Bose–Hubbard model on the honeycomb lattice at filling 1/4

Each site of the infinite honeycomb lattice holds any number of bosons, n = b†b. A site has 3 neighbours.
H = −Σ_⟨ij⟩ K_ij + Σ u_i, with K_ij = b_i†b_j + h.c. and u = 6n(n − 1).
Bound e, the lowest energy per site at mean density ⟨n⟩ = 1/4.

Bounds and percentage ranges are rounded outwards (lower ends down, upper ends up). Gaps and other percentages come from the printed numbers.

Anderson's bound writes H as a sum of overlapping cluster Hamiltonians h, each at least its lowest level. A chemical potential handles the density: replacing u by v = u + 3n shifts e by 0.75. Each h conserves N = Σ n, so small N can be diagonalized (levels at or near the minimum are rounded down, to certified floors). For the tail of large N, h is bounded by a sum of one-site floors, since ±K_ij ≤ n_i + n_j.
A bond has h = −K₁₂ + (1/3)(v₁ + v₂). On |1, 1⟩, |2, 0⟩ (symmetrized) it is [2, −2; −2, 6]. For N = 0…2 the lowest levels are 0, −0.0001, 1.172. For whole n the floor is 2n² − 2n ≥ 0 on each end, so h ≥ 0 for all N. So e ≥ −0.75 + 3/2 × (−0.0001) ≥ −0.751.

Trial states bound e from above. The best Gutzwiller product of one-site states that was found has probabilities P(0), P(1), … ≈ 0.754, 0.243, 0.003, <0.001, … with |⟨b⟩| = 0.47. From its unrounded amplitudes, on-site energy 0.0429 and hopping −0.6617 give e ≤ −0.618. Products of clusters of 2 sites, holding 1/3 of the bonds, give −0.626. Those of 4 sites, holding 1/2 of the bonds, give −0.631.

In the table, a cluster's bonds first have equal weights within a class, each with its share of its ends. Then each u, n and bond gets its own weight. The chemical potential is optimized for every entry. Sectors up to the listed N are certified one by one, on symmetric states, which hold the lowest level by Perron–Frobenius. A star is all the bonds at one site. A double star is a bond and every bond that touches it. A ball of radius 2 has the sites within two steps of one, and their bonds. Gaps from the reweighted bounds to −0.631 are relative to T = 0.667, the size of the hopping energy in the cluster product.
clusters | sites | N ≤ | states in the largest sector | e ≥ (equal) | e ≥ (reweighted) | gap | seconds
bonds | 2 | 24 | 13 | −0.751 | −0.751 | 18% | 0.06
stars | 4 | 5 | 16 | −0.751 | −0.751 | 18% | 0.04
double stars | 6 | 7 | 154 | −0.701 | −0.696 | 9.7% | 0.1
hexagons | 6 | 7 | 76 | −0.700 | −0.700 | 10% | 0.03
balls of radius 2 | 10 | 12 | 13052 | −0.693 | −0.679 | 7.2% | 2

Once averaged over the lattice's symmetries, a state has the same ⟨n⟩, ⟨u⟩ and ⟨K⟩ throughout each class, and reweighting exploits that. The optimum of the equally weighted balls of radius 2 has these uncertified averages:
part | averages | its best share of the class's u or K
α: 1 site of degree 3 | ⟨n⟩ = 0.20, ⟨u⟩ = 0.019 | 0.30
β: 3 sites of degree 3 | ⟨n⟩ = 0.26, ⟨u⟩ = 0.012 | 0.51
γ: 6 sites of degree 1 | ⟨n⟩ = 0.26, ⟨u⟩ = 0.008 | 0.19
3 bonds α–β | ⟨K⟩ = 0.39 | 0.60
6 bonds β–γ | ⟨K⟩ = 0.51 | 0.40
After reweighting, ⟨u⟩ = 0.020 on sites and ⟨K⟩ = 0.47 on bonds. Leaving the weights of n, of u or of the bonds unoptimized gives −0.687, −0.681 or −0.691. With all weights free, also making equivalent sites agree on every P(n) up to n = 4 adds nothing visible. At the reweighted optimum (−0.679) the 10-site cluster has N = 2 and 3 with weights 0.50 and 0.50, and P(n) ≈ 0.752, 0.247, 0.001, <0.001, … on a site of degree 3, against 0.753, 0.244, 0.003, <0.001, … in the cluster product. Thus −0.679 ≤ e ≤ −0.631, and the Gutzwiller bound is too high by 1.9% to 9.2% of T.

With the hopping scaled by s, using reweighted double stars:
s | e ≥ | Gutzwiller e ≤ | its largest |⟨b⟩|
1/4 | −0.171 | −0.144 | 0.45
1/2 | −0.344 | −0.297 | 0.46
3/4 | −0.519 | −0.455 | 0.46
5/4 | −0.875 | −0.786 | 0.47
3/2 | −1.055 | −0.956 | 0.48
2 | −1.417 | −1.303 | 0.48
As e is concave in s, the true hopping energy at s = 1 is at least (−1.417 + 0.631)/1 = −0.786 and at most (−0.631 + 0.171)/0.75 < −0.613.